# Squares built from the electrons' equations of motion: 5 electrons in 4 orbitals of Mn(CO)F⁻

Mn(CO)F⁻, bent to 120°. Bond lengths in Å: Mn–C 1.91; C–O 1.15. We keep 5 electrons in 4 atom-centred combinations of ROHF/def2-SVP orbitals of the doublet, and freeze the other 44. They are 1 = p(C), 2 = p(O), 3 = d(Mn), 4 = s(Mn). Only the Coulomb integrals (pp|qq) are kept, and the mean field of the others is included in h.

H = Σ h_pq E_pq + ½ Σ (pq|rs) (E_pq E_rs − δ_qr E_ps), where E_pq = a†_p↑ a_q↑ + a†_p↓ a_q↓. It is defined by these rounded integrals, in units of 10 millihartree, with h_pq = h_qp and (pq|rs) = (qp|rs) = (rs|pq). Any others are zero.
h11 = −137, h22 = −165, h33 = −150, h44 = −82, h12 = −19, h13 = −8, h14 = −4, h23 = 3, h24 = 2, h34 = 2
(11|11) = 58, (11|22) = 37, (11|33) = 28, (11|44) = 20, (22|22) = 80, (22|33) = 18, (22|44) = 15, (33|33) = 78, (33|44) = 28, (44|44) = 23

Proved bounds are rounded outwards, and the gaps between them come from the printed numbers. Means, estimates and other approximate numbers below are rounded one at a time, so a list of them can miss its exact total in the last digit, and one that shows as zero may just be small. The bounds and gains that are used to compare choices come from unrounded coefficients, so a proof with rounded ones can differ from them. Choices that are combined are tuned again together, so their gains do not simply add.

The aim is to bound the lowest energy E of 5 electrons from below, with one pair of squares for each spin orbital. Write a1 = a_1↑, s1↓ = 2 a†_1↓ a_1↓ − 1, z1 = E_11 − 1, T12 = E_12 + E_21 and |A|² = A†A. In these terms,
H = −388 − 23 z1 − 55 z2 − 37 z3 − 7.5 z4 − 19 T12 − 8 T13 − 4 T14 + 3 T23 + 2 T24 + 2 T34 + 29 z1² + 40 z2² + 39 z3² + 11.5 z4² + 37 z1 z2 + 28 z1 z3 + 20 z1 z4 + 18 z2 z3 + 15 z2 z4 + 28 z3 z4

## A trial state

For an upper bound use a Gutzwiller state ψ. Start from the determinant with these molecular orbitals, given as unnormalized combinations of orbitals 1 to 4:
two electrons in each of (8, 20, −1, 0) and (4, −1, 20, 0)
one up electron in (7, −3, −2, 20)
Expand it in occupations of the original orbitals, and multiply each term by g_p for every doubly occupied p, with g = (0.85, 0.65, 0.35, 1).
Summing exactly over its determinants gives, after rounding,
⟨z⟩ ≈ (−0.19, 0.63, 0.65, −0.09), with the variances (0.40, 0.26, 0.24, 0.08)
⟨T12⟩ ≈ 1.30, ⟨T13⟩ ≈ 1.22, ⟨T14⟩ ≈ 0.46, ⟨T23⟩ ≈ −0.68, ⟨T24⟩ ≈ −0.25, ⟨T34⟩ ≈ −0.24
and E ≤ −432.03.

## The squares

The commutator [a_p, H] is a sum of hops h_pq a_q, plus a_p times the potential of the other electrons. Take an operator of that form, with adjustable coefficients:
B_p = (φ_p + Δ_p s_p↓) a_p + Σ f_pq a_q, with φ_p = v_p + Σ Λ_pq z_q, and both sums over q ≠ p.
If B_p were exactly [a_p, H − μN], and removing an electron from p and adding one to it each cost a sharp energy w, measured from the chemical potential μ, then w a_p + B_p and w a_p† − B_p† would both annihilate the ground state. Scaling w and B_p together only changes the weight of their squares, so our w needn't be that energy. So let G_p be (|w a_p + B_p|² + |w a_p† − B_p†|²)/4w, plus the same with the spins exchanged. Its terms with six fermion operators cancel, and expanding gives
G_p = w/2 + ½ Σ f_pq (1 − Λ_pq/2w) T_pq + Δ_p (2 z_p² − 1) + (1 + Δ_p/w) φ_p z_p + (Σ f_pq² + Δ_p² + φ_p²)/2w ≥ 0.
We allow an f_pq only where h_pq isn't zero. Then f_pq + f_qp ≈ 2 h_pq would pay for a whole hop, though it is usually best to pay for only part. Each Δ_p takes 2 Δ_p z_p² out of the repulsion, and the constant is least when w² ≈ Σ f_pq² + Δ_p² + v_p². Whatever hopping is left over can still be bounded by filling levels, and whatever repulsion is left over can be dropped, so long as it stays positive.

## Using only each orbital's own repulsion

Begin with every Λ = 0. For charges that add up to zero, the repulsion is at least about 7.6 Σ z², so equal Δ could be at most about 3.8. Tuning all the coefficients numerically, and keeping the best of five attempts after rounding, gives
w1 = 14.1, B1 = (1.3 + 5.7 s1↓) a1 − 9.1 a2 − 7.1 a3 − 5.6 a4
w2 = 20.9, B2 = (−17.7 + 8.7 s2↓) a2 − 13.6 a1 + 5.7 a3 + 4 a4
w3 = 11.9, B3 = (−10.9 + 7.8 s3↓) a3 − 6 a1 + 3.2 a2 + 3.1 a4
w4 = 2.6, B4 = (0.4 + 2.2 s4↓) a4 − a1 + 0.5 a2 + 0.7 a3

Expanded and rounded, without the terms that round to zero, these give
G1 ≈ 8.4 + 1.8 z1 − 4.6 T12 − 3.6 T13 − 2.8 T14 + 11.4 z1²
G2 ≈ 16.6 − 25.1 z2 − 6.8 T12 + 2.9 T23 + 2 T24 + 17.4 z2²
G3 ≈ 8 − 18 z3 − 3 T13 + 1.6 T23 + 1.6 T34 + 15.6 z3²
G4 ≈ 0.4 + 0.7 z4 − 0.5 T14 + 0.3 T24 + 0.4 T34 + 4.4 z4²

What the unrounded G leave is
H − Σ G ≈ −421.5 − 24.8 z1 − 29.9 z2 − 19 z3 − 8.2 z4 − 7.7 T12 − 1.5 T13 − 0.7 T14 − 1.5 T23 − 0.3 T24 + 0.1 T34 + 17.6 z1² + 22.6 z2² + 23.4 z3² + 7.1 z4² + 37 z1 z2 + 28 z1 z3 + 20 z1 z4 + 18 z2 z3 + 15 z2 z4 + 28 z3 z4
Exact elimination shows that its quadratic part W(z), before rounding, is nonnegative for charges that add up to zero, so we can drop the square W(z − m), with the tuned centre m = (−0.07, 0.6, 0.53, −0.06), which has the same sum as z. With the unrounded coefficients, that leaves a constant of at least −476.24 and a matrix of terms in the E_pq whose eigenvalues, rounded down, are −2.5, 13.13, 13.15 and 14.34. Filling the lowest gives E ≥ −476.24 − 2·2.5 + 2·13.13 + 13.15 = −441.83.

The lower bound is at most 9.80 below the upper bound. Evaluating each nonnegative part in ψ shows where that slack lies.

| part | slack |
| --- | --- |
| G1 | 1.54 |
| G2 | 1.05 |
| G3 | 1.48 |
| G4 | 0.36 |
| the dropped square W(z − m) | 4.96 |
| the one-electron part, above its minimum | 0.39 |
| rounding of the total and of the rows above | 0.02 |

## Adding the other orbitals' charges

The Δ are limited by the patterns of charges on which W nearly vanishes, and it is smallest on about (1.0, −0.7, −0.3, −0.1). These squares make each charge fluctuate, but say nothing about how different charges are correlated, so the bound acts as if they fluctuated together in the cheapest way. A term Λ_pq lets G_p limit the covariance of z_p and z_q, so it should help most where the covariance that the bound assumes is furthest from that in ψ. The table has every pair. The last column is the gain from allowing that pair's two Λ (computed, allowing several squares for each orbital, and not proved).

| pair | covariance that the bound assumes | in ψ | gain |
| --- | --- | --- | --- |
| 1–2 | −0.23 | −0.19 | 1.61 |
| 1–3 | −0.18 | −0.16 | 0.31 |
| 1–4 | 0.12 | −0.05 | 0.62 |
| 2–3 | 0.15 | −0.06 | 0.71 |
| 2–4 | −0.10 | −0.02 | 0.26 |
| 3–4 | −0.09 | −0.02 | 1.21 |

A pair can help with others though not alone, so we start from all those in the table, and leave out each in turn, smallest gain first, if 90% of their combined gain remains. With several squares still allowed, all the pairs in the table would together gain about 2.14, and 1–2 and 2–3 alone give 2.13 of that. Tuning again as before, with just one G for each orbital, gives
w1 = 16.6, B1 = (−3.4 + 9.1 s1↓ + 9.1 z2) a1 − 7.8 a2 − 7.2 a3 − 6.7 a4
w2 = 30.8, B2 = (−26.2 + 16.1 s2↓ + 5 z1 − 2.4 z3) a2 − 18.4 a1 + 6.6 a3 + 5.1 a4
w3 = 13.9, B3 = (−13 + 10.3 s3↓ − z2) a3 − 6 a1 + 3 a2 + 3.9 a4
w4 = 1, B4 = (0.1 + 0.8 s4↓) a4 − 0.4 a1 + 0.2 a2 + 0.3 a3

Expanded and rounded, without the terms that round to zero, these give
G1 ≈ 6.8 − 5.3 z1 − 1.9 z2 − 2.8 T12 − 3.6 T13 − 3.4 T14 + 18.2 z1² + 2.5 z2² + 14.1 z1 z2
G2 ≈ 21.3 − 4.3 z1 − 39.9 z2 + 2 z3 − 8.5 T12 + 3.4 T23 + 2.6 T24 + 0.4 z1² + 32.2 z2² + 0.1 z3² + 7.6 z1 z2 − 0.4 z1 z3 − 3.7 z2 z3
G3 ≈ 8.7 + 0.9 z2 − 22.6 z3 − 3 T13 + 1.6 T23 + 2 T34 + 20.6 z3² − 1.7 z2 z3
G4 ≈ 0.2 + 0.2 z4 − 0.2 T14 + 0.1 T24 + 0.2 T34 + 1.6 z4²

What the unrounded G leave is
H − Σ G ≈ −424.9 − 13.5 z1 − 14.2 z2 − 16.4 z3 − 7.7 z4 − 7.7 T12 − 1.4 T13 − 0.5 T14 − 2 T23 − 0.7 T24 − 0.1 T34 + 10.4 z1² + 5.3 z2² + 18.3 z3² + 9.9 z4² + 15.3 z1 z2 + 28.4 z1 z3 + 20 z1 z4 + 23.4 z2 z3 + 15 z2 z4 + 28 z3 z4
Exact elimination shows that its quadratic part W(z), before rounding, is nonnegative for charges that add up to zero, so we can drop the square W(z − m), with the tuned centre m = (0.3, 0.76, 0, −0.06), which has the same sum as z. With the unrounded coefficients, that leaves a constant of at least −448.85 and a matrix of terms in the E_pq whose eigenvalues, rounded down, are −8.27, 8.54, 8.57 and 8.58. Filling the lowest gives E ≥ −448.85 − 2·8.27 + 2·8.54 + 8.57 = −439.74.

The lower bound is at most 7.71 below the upper bound. Evaluating each nonnegative part in ψ shows where that slack lies.

| part | slack |
| --- | --- |
| G1 | 2.32 |
| G2 | 2.29 |
| G3 | 2.39 |
| G4 | 0.15 |
| the dropped square W(z − m) | 0.24 |
| the one-electron part, above its minimum | 0.32 |

## Result

So −439.74 ≤ E ≤ −432.03 is proved for this Hamiltonian. The window is 7.71 wide (about 77 millihartree). Diagonalizing in floating point gives E ≈ −432.28, which isn't part of the proof.

# The same method for the out-of-plane π electrons of propadienone

Propadienone (C₃H₂O, SMILES C=C=C=O, with its heavy atoms numbered from the left). Bond lengths in Å: C1–C2 1.31; C3–O 1.17. We keep 4 electrons in 4 atom-centred combinations of RHF/6-31G* orbitals, and freeze the other 24. They are 1 = p(C1), 2 = p(C2), 3 = p(C3), 4 = p(O). Only the Coulomb integrals (pp|qq) are kept, and the mean field of the others is included in h.

H = Σ h_pq E_pq + ½ Σ (pq|rs) (E_pq E_rs − δ_qr E_ps), where E_pq = a†_p↑ a_q↑ + a†_p↓ a_q↓. It is defined by these rounded integrals, in units of 5 millihartree, with h_pq = h_qp and (pq|rs) = (qp|rs) = (rs|pq). Any others are zero.
h11 = −203, h22 = −243, h33 = −269, h44 = −311, h12 = −32, h13 = 6, h14 = −1, h23 = −35, h24 = 9, h34 = −38
(11|11) = 123, (11|22) = 69, (11|33) = 39, (11|44) = 28, (22|22) = 128, (22|33) = 69, (22|44) = 42, (33|33) = 133, (33|44) = 79, (44|44) = 165

The aim is to bound the lowest energy E of 4 electrons from below, with one pair of squares for each spin orbital. Write a1 = a_1↑, s1↓ = 2 a†_1↓ a_1↓ − 1, z1 = E_11 − 1, T12 = E_12 + E_21 and |A|² = A†A. In these terms,
H = −700 − 5.5 z1 + z2 − 15.5 z3 − 79.5 z4 − 32 T12 + 6 T13 − T14 − 35 T23 + 9 T24 − 38 T34 + 61.5 z1² + 64 z2² + 66.5 z3² + 82.5 z4² + 69 z1 z2 + 39 z1 z3 + 28 z1 z4 + 69 z2 z3 + 42 z2 z4 + 79 z3 z4

## A trial state

For an upper bound use a Gutzwiller state ψ. Start from the determinant with these molecular orbitals, given as unnormalized combinations of orbitals 1 to 4:
two electrons in each of (−3, 0, 8, 20) and (20, 15, 7, 0)
Expand it in occupations of the original orbitals, and multiply each term by g_p for every doubly occupied p, with g = (0.4, 1, 0.9, 0.5).
Summing exactly over its determinants gives, after rounding,
⟨z⟩ ≈ (−0.11, −0.01, −0.26, 0.38), with the variances (0.29, 0.35, 0.37, 0.31)
⟨T12⟩ ≈ 1.66, ⟨T13⟩ ≈ 0.36, ⟨T14⟩ ≈ −0.56, ⟨T23⟩ ≈ 0.77, ⟨T24⟩ ≈ −0.17, ⟨T34⟩ ≈ 1.63
and E ≤ −813.18.

## Using only each orbital's own repulsion

Begin with every Λ = 0. For charges that add up to zero, the repulsion is at least about 22.5 Σ z², so equal Δ could be at most about 11.3. Tuning all the coefficients numerically, and keeping the best of five attempts after rounding, gives
w1 = 40.4, B1 = (10.6 + 24.3 s1↓) a1 − 30.1 a2 − 5.9 a3 + 8.5 a4
w2 = 2.5, B2 = (0.2 + 1.1 s2↓) a2 − 1.9 a1 − 1.3 a3 + 0.2 a4
w3 = 42.7, B3 = (9.5 + 15.7 s3↓) a3 − 6.2 a1 − 21.6 a2 − 32.1 a4
w4 = 24.8, B4 = (−14.5 + 13.2 s4↓) a4 + 5.2 a1 + 1.7 a2 − 18.7 a3

Expanded and rounded, without the terms that round to zero, these give
G1 ≈ 17.1 + 17 z1 − 15.1 T12 − 3 T13 + 4.3 T14 + 48.6 z1²
G2 ≈ 1.5 + 0.3 z2 − T12 − 0.7 T23 + 0.1 T24 + 2.2 z2²
G3 ≈ 27.6 + 13 z3 − 3.1 T13 − 10.8 T23 − 16.1 T34 + 31.4 z3²
G4 ≈ 14.6 − 22.2 z4 + 2.6 T14 + 0.9 T24 − 9.4 T34 + 26.4 z4²

What the unrounded G leave is
H − Σ G ≈ −760.8 − 22.5 z1 + 0.7 z2 − 28.5 z3 − 57.3 z4 − 16 T12 + 12.1 T13 − 7.9 T14 − 23.6 T23 + 8.1 T24 − 12.6 T34 + 12.9 z1² + 61.8 z2² + 35.1 z3² + 56.1 z4² + 69 z1 z2 + 39 z1 z3 + 28 z1 z4 + 69 z2 z3 + 42 z2 z4 + 79 z3 z4
Exact elimination shows that its quadratic part W(z), before rounding, is nonnegative for charges that add up to zero, so we can drop the square W(z − m), with the tuned centre m = (0.01, −0.26, 0.03, 0.22), which has the same sum as z. With the unrounded coefficients, that leaves a constant of at least −645.51 and a matrix of terms in the E_pq whose eigenvalues, rounded down, are −50.84, −41.9, −41.85 and 14.89. Filling the lowest gives E ≥ −645.51 − 2·50.84 − 2·41.9 = −830.99.

The lower bound is at most 17.81 below the upper bound.

| part | slack |
| --- | --- |
| G1 | 1.35 |
| G2 | 0.13 |
| G3 | 2.20 |
| G4 | 1.31 |
| the dropped square W(z − m) | 9.81 |
| the one-electron part, above its minimum | 3.01 |

## Adding the other orbitals' charges

The Δ are limited by the patterns of charges on which W nearly vanishes, and it is smallest on about (−0.9, 1.0, −0.8, 0.7). The table has every pair. The last column is the gain from allowing that pair's two Λ (computed, allowing several squares for each orbital, and not proved).

| pair | covariance that the bound assumes | in ψ | gain |
| --- | --- | --- | --- |
| 1–2 | −0.23 | −0.25 | 2.33 |
| 1–3 | 0.23 | −0.02 | 3.50 |
| 1–4 | −0.19 | −0.02 | 2.66 |
| 2–3 | −0.29 | −0.08 | 2.97 |
| 2–4 | 0.24 | −0.02 | 3.62 |
| 3–4 | −0.25 | −0.27 | 2.55 |

A pair can help with others though not alone, so we start from all those in the table, and leave out each in turn, smallest gain first, if 90% of their combined gain remains. With several squares still allowed, all the pairs in the table would together gain about 5.67, and 2–3 and 2–4 alone give 5.12 of that. Tuning again as before, with just one G for each orbital, gives
w1 = 39.4, B1 = (9.5 + 25.1 s1↓) a1 − 28.9 a2 − 5.1 a3 + 6.2 a4
w2 = 9, B2 = (5.4 + 2.8 s2↓ − 16.3 z3 − 19.1 z4) a2 − 6.6 a1 − 8.4 a3 + a4
w3 = 28.9, B3 = (7.4 + 11.9 s3↓ + 3.4 z2) a3 − 3.8 a1 − 13.3 a2 − 21.6 a4
w4 = 41, B4 = (−25.2 + 22.7 s4↓ − 4.9 z2) a4 + 6.5 a1 + 2.4 a2 − 30.6 a3

Expanded and rounded, without the terms that round to zero, these give
G1 ≈ 15.2 + 15.6 z1 − 14.5 T12 − 2.6 T13 + 3.1 T14 + 50.2 z1²
G2 ≈ 10.2 + 7.1 z2 − 9.8 z3 − 11.5 z4 − 3.3 T12 − 8 T23 + T24 + 5.6 z2² + 14.8 z3² + 20.3 z4² − 21.4 z2 z3 − 25 z2 z4 + 34.6 z3 z4
G3 ≈ 17.3 + 0.9 z2 + 10.4 z3 − 1.9 T13 − 6.3 T23 − 10.8 T34 + 0.2 z2² + 23.8 z3² + 4.8 z2 z3
G4 ≈ 23.8 + 3 z2 − 39.2 z4 + 3.3 T14 + 1.3 T24 − 15.3 T34 + 0.3 z2² + 45.4 z4² − 7.6 z2 z4

What the unrounded G leave is
H − Σ G ≈ −766.5 − 21.1 z1 − 10 z2 − 16.2 z3 − 28.9 z4 − 14.3 T12 + 10.5 T13 − 7.4 T14 − 20.7 T23 + 6.7 T24 − 11.9 T34 + 11.3 z1² + 57.9 z2² + 27.9 z3² + 16.8 z4² + 69 z1 z2 + 39 z1 z3 + 28 z1 z4 + 85.6 z2 z3 + 74.7 z2 z4 + 44.4 z3 z4
Exact elimination shows that its quadratic part W(z), before rounding, is nonnegative for charges that add up to zero, so we can drop the square W(z − m), with the tuned centre m = (0.18, −0.16, −0.2, 0.18), which has the same sum as z. With the unrounded coefficients, that leaves a constant of at least −651.32 and a matrix of terms in the E_pq whose eigenvalues, rounded down, are −48.39, −38.85, −38.79 and 10.84. Filling the lowest gives E ≥ −651.32 − 2·48.39 − 2·38.85 = −825.8.

The lower bound is at most 12.62 below the upper bound.

| part | slack |
| --- | --- |
| G1 | 1.78 |
| G2 | 3.69 |
| G3 | 1.49 |
| G4 | 2.84 |
| the dropped square W(z − m) | 0.20 |
| the one-electron part, above its minimum | 2.61 |
| rounding of the total and of the rows above | 0.01 |

## Result

So −825.80 ≤ E ≤ −813.18 is proved for this Hamiltonian. The window is 12.62 wide (about 63 millihartree). Diagonalizing in floating point gives E ≈ −813.74, which isn't part of the proof.

# The same method for the out-of-plane π electrons of propadienone with its C1–C2 bond stretched to 1.50 Å

Propadienone (C₃H₂O, SMILES C=C=C=O, with its heavy atoms numbered from the left), with its C1–C2 bond stretched from 1.31 to 1.50 Å. Bond lengths in Å: C3–O 1.17. We keep 4 electrons in 4 atom-centred combinations of RHF/6-31G* orbitals, and freeze the other 24. They are 1 = p(C1), 2 = p(C2), 3 = p(C3), 4 = p(O). Only the Coulomb integrals (pp|qq) are kept, and the mean field of the others is included in h.

H = Σ h_pq E_pq + ½ Σ (pq|rs) (E_pq E_rs − δ_qr E_ps), where E_pq = a†_p↑ a_q↑ + a†_p↓ a_q↓. It is defined by these rounded integrals, in units of 5 millihartree, with h_pq = h_qp and (pq|rs) = (qp|rs) = (rs|pq). Any others are zero.
h11 = −194, h22 = −236, h33 = −268, h44 = −311, h12 = −24, h13 = 5, h14 = −1, h23 = −35, h24 = 9, h34 = −38
(11|11) = 120, (11|22) = 63, (11|33) = 37, (11|44) = 27, (22|22) = 125, (22|33) = 69, (22|44) = 42, (33|33) = 133, (33|44) = 79, (44|44) = 165

The aim is to bound the lowest energy E of 4 electrons from below, with one pair of squares for each spin orbital. Write a1 = a_1↑, s1↓ = 2 a†_1↓ a_1↓ − 1, z1 = E_11 − 1, T12 = E_12 + E_21 and |A|² = A†A. In these terms,
H = −692 − 7 z1 + 0.5 z2 − 16.5 z3 − 80.5 z4 − 24 T12 + 5 T13 − T14 − 35 T23 + 9 T24 − 38 T34 + 60 z1² + 62.5 z2² + 66.5 z3² + 82.5 z4² + 63 z1 z2 + 37 z1 z3 + 27 z1 z4 + 69 z2 z3 + 42 z2 z4 + 79 z3 z4

## A trial state

For an upper bound use a Gutzwiller state ψ. Start from the determinant with these molecular orbitals, given as unnormalized combinations of orbitals 1 to 4:
two electrons in each of (−3, 0, 8, 20) and (20, 13, 7, 0)
Expand it in occupations of the original orbitals, and multiply each term by g_p for every doubly occupied p, with g = (0.3, 1, 0.9, 0.5).
Summing exactly over its determinants gives, after rounding,
⟨z⟩ ≈ (−0.10, −0.06, −0.23, 0.39), with the variances (0.24, 0.32, 0.38, 0.31)
⟨T12⟩ ≈ 1.53, ⟨T13⟩ ≈ 0.42, ⟨T14⟩ ≈ −0.54, ⟨T23⟩ ≈ 0.81, ⟨T24⟩ ≈ −0.23, ⟨T34⟩ ≈ 1.61
and E ≤ −792.04.

## Using only each orbital's own repulsion

Begin with every Λ = 0. For charges that add up to zero, the repulsion is at least about 22.8 Σ z², so equal Δ could be at most about 11.4. Tuning all the coefficients numerically, and keeping the best of five attempts after rounding, gives
w1 = 35.4, B1 = (10.6 + 25.4 s1↓) a1 − 23 a2 − 4.4 a3 + 6.6 a4
w2 = 2.5, B2 = (0.3 + 1.3 s2↓) a2 − 1.6 a1 − 1.4 a3 + 0.2 a4
w3 = 43.1, B3 = (7.7 + 15.6 s3↓) a3 − 5.3 a1 − 23.6 a2 − 31.6 a4
w4 = 23, B4 = (−14.2 + 13 s4↓) a4 + 4.3 a1 + 1.7 a2 − 16.9 a3

Expanded and rounded, without the terms that round to zero, these give
G1 ≈ 11.4 + 18.2 z1 − 11.5 T12 − 2.2 T13 + 3.3 T14 + 50.8 z1²
G2 ≈ 1.2 + 0.5 z2 − 0.8 T12 − 0.7 T23 + 0.1 T24 + 2.6 z2²
G3 ≈ 27.8 + 10.5 z3 − 2.7 T13 − 11.8 T23 − 15.8 T34 + 31.2 z3²
G4 ≈ 13.2 − 22.2 z4 + 2.2 T14 + 0.9 T24 − 8.5 T34 + 26 z4²

What the unrounded G leave is
H − Σ G ≈ −745.6 − 25.2 z1 − 27 z3 − 58.3 z4 − 11.7 T12 + 9.9 T13 − 6.5 T14 − 22.5 T23 + 8.1 T24 − 13.8 T34 + 9.2 z1² + 59.9 z2² + 35.3 z3² + 56.5 z4² + 63 z1 z2 + 37 z1 z3 + 27 z1 z4 + 69 z2 z3 + 42 z2 z4 + 79 z3 z4
Exact elimination shows that its quadratic part W(z), before rounding, is nonnegative for charges that add up to zero, so we can drop the square W(z − m), with the tuned centre m = (0.08, −0.33, 0, 0.25), which has the same sum as z. With the unrounded coefficients, that leaves a constant of at least −620.68 and a matrix of terms in the E_pq whose eigenvalues, rounded down, are −52.19, −43.43, −43.21 and 8.31. Filling the lowest gives E ≥ −620.68 − 2·52.19 − 2·43.43 = −811.92.

The lower bound is at most 19.88 below the upper bound.

| part | slack |
| --- | --- |
| G1 | 1.72 |
| G2 | 0.22 |
| G3 | 2.76 |
| G4 | 1.60 |
| the dropped square W(z − m) | 10.29 |
| the one-electron part, above its minimum | 3.29 |

## Adding the other orbitals' charges

The Δ are limited by the patterns of charges on which W nearly vanishes, and it is smallest on about (1.0, −0.7, 0.0, −0.3). The table has every pair. The last column is the gain from allowing that pair's two Λ (computed, allowing several squares for each orbital, and not proved).

| pair | covariance that the bound assumes | in ψ | gain |
| --- | --- | --- | --- |
| 1–2 | −0.18 | −0.20 | 2.31 |
| 1–3 | 0.20 | −0.02 | 3.24 |
| 1–4 | −0.15 | −0.02 | 2.37 |
| 2–3 | −0.27 | −0.10 | 2.71 |
| 2–4 | 0.21 | −0.03 | 3.48 |
| 3–4 | −0.24 | −0.26 | 2.65 |

A pair can help with others though not alone, so we start from all those in the table, and leave out each in turn, smallest gain first, if 90% of their combined gain remains. With several squares still allowed, all the pairs in the table would together gain about 5.31, and 2–3 and 2–4 alone give 4.92 of that. Tuning again as before, with just one G for each orbital, gives
w1 = 34.9, B1 = (9.6 + 26.1 s1↓) a1 − 22 a2 − 3.7 a3 + 4.8 a4
w2 = 8.4, B2 = (6.1 + 3.2 s2↓ − 14.5 z3 − 17.5 z4) a2 − 5.3 a1 − 8.4 a3 + a4
w3 = 30.5, B3 = (6.4 + 12.2 s3↓ + 3.1 z2) a3 − 3.3 a1 − 15.5 a2 − 22.2 a4
w4 = 38.4, B4 = (−24.9 + 22.4 s4↓ − 5.4 z2) a4 + 5.3 a1 + 2.5 a2 − 28 a3

Expanded and rounded, without the terms that round to zero, these give
G1 ≈ 9.9 + 16.8 z1 − 11 T12 − 1.9 T13 + 2.4 T14 + 52.2 z1²
G2 ≈ 9.8 + 8.4 z2 − 10.5 z3 − 12.7 z4 − 2.7 T12 − 7.8 T23 + T24 + 6.4 z2² + 12.5 z3² + 18.2 z4² − 20 z2 z3 − 24.2 z2 z4 + 30.2 z3 z4
G3 ≈ 18.4 + 0.7 z2 + 9 z3 − 1.7 T13 − 7.4 T23 − 11.1 T34 + 0.2 z2² + 24.4 z3² + 4.3 z2 z3
G4 ≈ 22.1 + 3.5 z2 − 39.4 z4 + 2.7 T14 + 1.3 T24 − 14 T34 + 0.4 z2² + 44.8 z4² − 8.6 z2 z4

What the unrounded G leave is
H − Σ G ≈ −752.1 − 23.8 z1 − 12.1 z2 − 14.9 z3 − 28.4 z4 − 10.4 T12 + 8.5 T13 − 6.1 T14 − 19.8 T23 + 6.6 T24 − 12.9 T34 + 7.8 z1² + 55.6 z2² + 29.6 z3² + 19.5 z4² + 63 z1 z2 + 37 z1 z3 + 27 z1 z4 + 84.7 z2 z3 + 74.7 z2 z4 + 48.8 z3 z4
Exact elimination shows that its quadratic part W(z), before rounding, is nonnegative for charges that add up to zero, so we can drop the square W(z − m), with the tuned centre m = (0.27, −0.24, −0.2, 0.17), which has the same sum as z. With the unrounded coefficients, that leaves a constant of at least −617.68 and a matrix of terms in the E_pq whose eigenvalues, rounded down, are −52.09, −42.48, −42.45 and 2.58. Filling the lowest gives E ≥ −617.68 − 2·52.09 − 2·42.48 = −806.82.

The lower bound is at most 14.78 below the upper bound.

| part | slack |
| --- | --- |
| G1 | 2.13 |
| G2 | 4.29 |
| G3 | 1.94 |
| G4 | 3.42 |
| the dropped square W(z − m) | 0.24 |
| the one-electron part, above its minimum | 2.76 |

## Result

So −806.82 ≤ E ≤ −792.04 is proved for this Hamiltonian. The window is 14.78 wide (about 74 millihartree). Diagonalizing in floating point gives E ≈ −792.73, which isn't part of the proof.

# The same method for the out-of-plane π electrons of propadienone with its C1–C2 bond stretched to 2.05 Å

Propadienone (C₃H₂O, SMILES C=C=C=O, with its heavy atoms numbered from the left), with its C1–C2 bond stretched from 1.31 to 2.05 Å. Bond lengths in Å: C2–C3 1.27; C3–O 1.17. We keep 4 electrons in 4 atom-centred combinations of RHF/6-31G* orbitals, and freeze the other 24. They are 1 = p(C1), 2 = p(C2), 3 = p(C3), 4 = p(O). Only the Coulomb integrals (pp|qq) are kept, and the mean field of the others is included in h.

H = Σ h_pq E_pq + ½ Σ (pq|rs) (E_pq E_rs − δ_qr E_ps), where E_pq = a†_p↑ a_q↑ + a†_p↓ a_q↓. It is defined by these rounded integrals, in units of 5 millihartree, with h_pq = h_qp and (pq|rs) = (qp|rs) = (rs|pq). Any others are zero.
h11 = −171, h22 = −224, h33 = −267, h44 = −314, h12 = −11, h13 = 2, h23 = −34, h24 = 9, h34 = −39
(11|11) = 116, (11|22) = 49, (11|33) = 31, (11|44) = 24, (22|22) = 120, (22|33) = 69, (22|44) = 42, (33|33) = 133, (33|44) = 78, (44|44) = 164

The aim is to bound the lowest energy E of 4 electrons from below, with one pair of squares for each spin orbital. Write a1 = a_1↑, s1↓ = 2 a†_1↓ a_1↓ − 1, z1 = E_11 − 1, T12 = E_12 + E_21 and |A|² = A†A. In these terms,
H = −683 − 9 z1 − 4 z2 − 22.5 z3 − 88 z4 − 11 T12 + 2 T13 − 34 T23 + 9 T24 − 39 T34 + 58 z1² + 60 z2² + 66.5 z3² + 82 z4² + 49 z1 z2 + 31 z1 z3 + 24 z1 z4 + 69 z2 z3 + 42 z2 z4 + 78 z3 z4

## A trial state

For an upper bound use a Gutzwiller state ψ. Start from the determinant with these molecular orbitals, given as unnormalized combinations of orbitals 1 to 4:
two electrons in each of (−12, 1, 21, 50) and (50, 23, 17, 7)
Expand it in occupations of the original orbitals, and multiply each term by g_p for every doubly occupied p, with g = (0.1, 0.85, 0.9, 0.5).
Summing exactly over its determinants gives, after rounding,
⟨z⟩ ≈ (−0.06, −0.14, −0.17, 0.37), with the variances (0.10, 0.24, 0.39, 0.31)
⟨T12⟩ ≈ 0.99, ⟨T13⟩ ≈ 0.33, ⟨T23⟩ ≈ 0.89, ⟨T24⟩ ≈ −0.23, ⟨T34⟩ ≈ 1.58
and E ≤ −768.65.

## Using only each orbital's own repulsion

Begin with every Λ = 0. For charges that add up to zero, the repulsion is at least about 23.47 Σ z², so equal Δ could be at most about 11.7. Tuning all the coefficients numerically, and keeping the best of five attempts after rounding, gives
w1 = 15.5, B1 = (5.8 + 13.3 s1↓) a1 − 7.7 a2 − 1.5 a3
w2 = 19.8, B2 = (3.7 + 11.3 s2↓) a2 − 9.9 a1 − 12.6 a3 + 2.2 a4
w3 = 30.2, B3 = (3.6 + 9 s3↓) a3 − 2.9 a1 − 19.3 a2 − 21.1 a4
w4 = 34.4, B4 = (−23.2 + 21.7 s4↓) a4 + 3.8 a2 − 24 a3

Expanded and rounded, without the terms that round to zero, these give
G1 ≈ 3.2 + 10.8 z1 − 3.9 T12 − 0.8 T13 + 26.6 z1²
G2 ≈ 8.8 + 5.8 z2 − 5 T12 − 6.3 T23 + 1.1 T24 + 22.6 z2²
G3 ≈ 21.3 + 4.7 z3 − 1.5 T13 − 9.7 T23 − 10.6 T34 + 18 z3²
G4 ≈ 18.7 − 37.8 z4 + 1.9 T24 − 12 T34 + 43.4 z4²

What the unrounded G leave is
H − Σ G ≈ −735.1 − 19.8 z1 − 9.8 z2 − 27.2 z3 − 50.2 z4 − 2.2 T12 + 4.2 T13 − 18.1 T23 + 6 T24 − 16.5 T34 + 31.4 z1² + 37.4 z2² + 48.5 z3² + 38.6 z4² + 49 z1 z2 + 31 z1 z3 + 24 z1 z4 + 69 z2 z3 + 42 z2 z4 + 78 z3 z4
Exact elimination shows that its quadratic part W(z), before rounding, is nonnegative for charges that add up to zero, so we can drop the square W(z − m), with the tuned centre m = (−0.2, −0.13, −0.09, 0.42), which has the same sum as z. With the unrounded coefficients, that leaves a constant of at least −636.91 and a matrix of terms in the E_pq whose eigenvalues, rounded down, are −46.38, −31.62, −31.37 and 6.7. Filling the lowest gives E ≥ −636.91 − 2·46.38 − 2·31.62 = −792.91.

The lower bound is at most 24.26 below the upper bound.

| part | slack |
| --- | --- |
| G1 | 1.19 |
| G2 | 2.99 |
| G3 | 2.39 |
| G4 | 4.68 |
| the dropped square W(z − m) | 9.31 |
| the one-electron part, above its minimum | 3.70 |

## Adding the other orbitals' charges

The Δ are limited by the patterns of charges on which W nearly vanishes, and it is smallest on about (0.4, −0.8, 1.0, −0.7). The table has every pair. The last column is the gain from allowing that pair's two Λ (computed, allowing several squares for each orbital, and not proved).

| pair | covariance that the bound assumes | in ψ | gain |
| --- | --- | --- | --- |
| 1–2 | −0.12 | −0.07 | 2.29 |
| 1–3 | 0.15 | −0.01 | 3.12 |
| 1–4 | −0.10 | −0.01 | 2.23 |
| 2–3 | −0.27 | −0.12 | 2.67 |
| 2–4 | 0.18 | −0.04 | 3.64 |
| 3–4 | −0.23 | −0.25 | 2.80 |

A pair can help with others though not alone, so we start from all those in the table, and leave out each in turn, smallest gain first, if 90% of their combined gain remains. With several squares still allowed, all the pairs in the table would together gain about 4.86, and 2–4 and 3–4 alone give 4.71 of that. Tuning again as before, with just one G for each orbital, gives
w1 = 29.5, B1 = (10.4 + 26.5 s1↓) a1 − 12.7 a2 − 1.3 a3
w2 = 12, B2 = (4.6 + 7.5 s2↓ − 4.3 z4) a2 − 5.2 a1 − 7.5 a3 + 1.6 a4
w3 = 49.8, B3 = (19.9 s3↓ + 16.4 z4) a3 − 2.3 a1 − 31.2 a2 − 28.9 a4
w4 = 45.7, B4 = (−32.8 + 29.7 s4↓ − 8.6 z2 + 6 z3) a4 + 5.6 a2 − 29.6 a3

Expanded and rounded, without the terms that round to zero, these give
G1 ≈ 4.7 + 19.7 z1 − 6.4 T12 − 0.7 T13 + 53 z1²
G2 ≈ 5.3 + 7.5 z2 − 1.6 z4 − 2.6 T12 − 3.8 T23 + 0.9 T24 + 15 z2² + 0.8 z4² − 7 z2 z4
G3 ≈ 27.2 − 1.2 T13 − 15.6 T23 − 12.1 T34 + 39.8 z3² + 2.7 z4² + 23 z3 z4
G4 ≈ 24.5 + 6.2 z2 − 4.3 z3 − 54.1 z4 + 3.1 T24 − 13.8 T34 + 0.8 z2² + 0.4 z3² + 59.4 z4² − 1.1 z2 z3 − 14.2 z2 z4 + 9.9 z3 z4

What the unrounded G leave is
H − Σ G ≈ −744.7 − 28.7 z1 − 17.6 z2 − 18.2 z3 − 32.2 z4 − 2.1 T12 + 3.8 T13 − 14.7 T23 + 5 T24 − 13.1 T34 + 5 z1² + 44.2 z2² + 26.3 z3² + 19.1 z4² + 49 z1 z2 + 31 z1 z3 + 24 z1 z4 + 70.1 z2 z3 + 63.2 z2 z4 + 45.1 z3 z4
Exact elimination shows that its quadratic part W(z), before rounding, is nonnegative for charges that add up to zero, so we can drop the square W(z − m), with the tuned centre m = (−0.28, −0.33, −0.08, 0.69), which has the same sum as z. With the unrounded coefficients, that leaves a constant of at least −628.51 and a matrix of terms in the E_pq whose eigenvalues, rounded down, are −45.86, −33.87, −33.85 and −2.72. Filling the lowest gives E ≥ −628.51 − 2·45.86 − 2·33.87 = −787.97.

The lower bound is at most 19.32 below the upper bound.

| part | slack |
| --- | --- |
| G1 | 2.37 |
| G2 | 2.35 |
| G3 | 4.55 |
| G4 | 6.93 |
| the dropped square W(z − m) | 0.16 |
| the one-electron part, above its minimum | 2.96 |

## Result

So −787.97 ≤ E ≤ −768.65 is proved for this Hamiltonian. The window is 19.32 wide (about 97 millihartree). Diagonalizing in floating point gives E ≈ −769.34, which isn't part of the proof.